Band bottom of a rhombohedral array of quantum dots with space group R3̄m

A particle in the infinite continuum has H = −∇²/(4π²) + V. The cell is spanned by two unit vectors 120° apart and a perpendicular one of length 2, with extra translations (2/3, 1/3, 1/3) and (1/3, 2/3, 2/3). With centres in fractional coordinates, V = −4 in balls of radius 0.25 centred at (0, 0, 0.35) and (0, 0, 0.65); and V = 0 elsewhere. Bound its least energy E₀.

Bounds are rounded outwards (lower ones down, upper ones up), and each term in a sum's upper bound is rounded up. Percentage widths come from the printed numbers.

The balls fill f = 6×(4π/3)×0.25³/(2×√3/2) ≈ 0.2267 of the cell. So ⟨V⟩ ≈ −0.907, its variance is σ² ≈ 2.805, and −4 ≤ E₀ ≤ −0.90. Wave vectors are listed in the reciprocal basis, so exp(2πi G·r) is periodic for integers G = (h, j, l) with j + l − h divisible by 3, and |G|² = (4/3)[h² + hj + j² + 0.1875l²]. The ground state is periodic, and every wave but the constant has kinetic energy t = |G|² ≥ 19/12. Temple's bound fails, since 19/12 − 4 doesn't exceed ⟨V⟩. Capping all those t at 19/12 lowers H to 19/12 + V minus 19/12 times the projector on the constant. So E is a lower bound if 19/12 + V − E is positive, with harmonic mean at least 19/12. At E = −2.92 that mean is 1/(0.2267/(19/12 − 1.08) + 0.7733/(19/12 + 2.92)) ≈ 1.607.

The Fourier coefficients are V(G) = V f F S, where F = 3(sin x − x cos x)/x³ at x = 2π|G| × radius, and S is the mean of exp(−2πi G·r) over the centres. Let w sum |V(G)|² over a set of equivalent G, so that by Parseval the w total σ². Off the constant, H ≥ t − 4, so by the Schur complement any E below −29/12 with Σ w/(t − 4 − E) ≤ ⟨V⟩ − E is a lower bound. Try E = −2.99, with F and w calculated from unrounded values:

G | count | t | x | F | S | w | w/(t − 1.01) ≤
(1, 0, 1) | 6 | 19/12 | 1.98 | 0.660 | −0.588 | 0.7428 | 1.296
(0, 0, 3) | 2 | 2.25 | 2.36 | 0.544 | 0.951 | 0.4408 | 0.356
(0, 1, 2) | 6 | 7/3 | 2.40 | 0.531 | −0.309 | 0.133 | 0.101
(1, 1, 0) | 6 | 4 | 3.14 | 0.304 | 1 | 0.4559 | 0.153
(1, 0, 4) | 6 | 16/3 | 3.63 | 0.172 | −0.809 | 0.0958 | 0.023
(0, 2, 1) | 6 | 67/12 | 3.71 | 0.152 | −0.588 | 0.0392 | 0.009
(1, 1, 3) | 12 | 6.25 | 3.93 | 0.103 | 0.951 | 0.0938 | 0.018
(2, 0, 2) | 6 | 19/3 | 3.95 | 0.097 | −0.309 | 0.00443 | 0.001

The remaining 0.799, or 28% of σ², has t ≥ 91/12 and adds at most 0.122. The total, 2.079, is under ⟨V⟩ − E ≥ 2.083, so E₀ ≥ −2.99, which is worse than −2.92.

In real space, cut out a ball of radius 0.29 around each dot, with a free (Neumann) wall, which can only lower the energy. These don't overlap, and H ≥ 0 between them. At E = −2.83 the radial solution sin(qr)/r has q ≈ 6.796, no node, and u′/u ≈ −4.88 at r = 0.25. The outer solution, with decay rate 10.57 and no slope at the wall, has the lower value −4.89 there. Joined, they make a positive u with Hu ≥ Eu, so E₀ ≥ −2.83, which is better than −2.92.

Now keep all waves below t = Λ, and write [g] for a function's matrix in them. Schur's bound subtracts ([V²] − [V]²)/(Λ − 4 − E) from [V]. Capping the kinetic energy at Λ replaces [V] by [1/(Λ + V − E)]⁻¹ − Λ + E, since a positive g is at least [1/g]⁻¹. Either way, E is a lower bound if t plus that matrix has no eigenvalue below E.

waves | Λ | Ritz (upper) | Schur | capped | width/(⟨V⟩ − E₀) | time
1 | 19/12 | −0.90 | −3.50 | −2.92 | 173% | 11 ms
15 | 4 | −1.61 | −2.83 | −2.33 | 62% | 9 ms
51 | 91/12 | −2.04 | −2.21 | −2.17 | 11% | 28 ms
155 | 16 | −2.056 | −2.112 | −2.104 | 4.1% | 39 ms
391 | 30.25 | −2.068 | −2.087 | −2.086 | 1.5% | 0.3 s
999 | 667/12 | −2.0723 | −2.0795 | −2.0792 | 0.59% | 3.0 s

So −2.0792 ≤ E₀ ≤ −2.0723. The table's percentages take ⟨V⟩ − E₀ as 1.1653. From 155 waves on, the width falls about as Λ^−1.6. The Ritz state has kinetic energy 0.99, and 76% of its weight in the balls, which fill 23%.

Second-order perturbation theory has Σw/t ≈ 0.469 + 0.196 + 0.057 + 0.114 + 0.018 + 0.007 + 0.015 + 0.001, plus at most 0.106. Its energy, in [−1.89, −1.78], is provably too high.

At other strengths:

V scaled by | ⟨V⟩ | capped, one wave | E₀ from 391 waves
−1 | 0.91 | 0.27 | [0.419, 0.425]
0.25 | −0.23 | −0.38 | [−0.294, −0.292]
1 | −0.91 | −2.92 | [−2.086, −2.068]
4 | −3.63 | −14.81 | [−13.141, −13.050]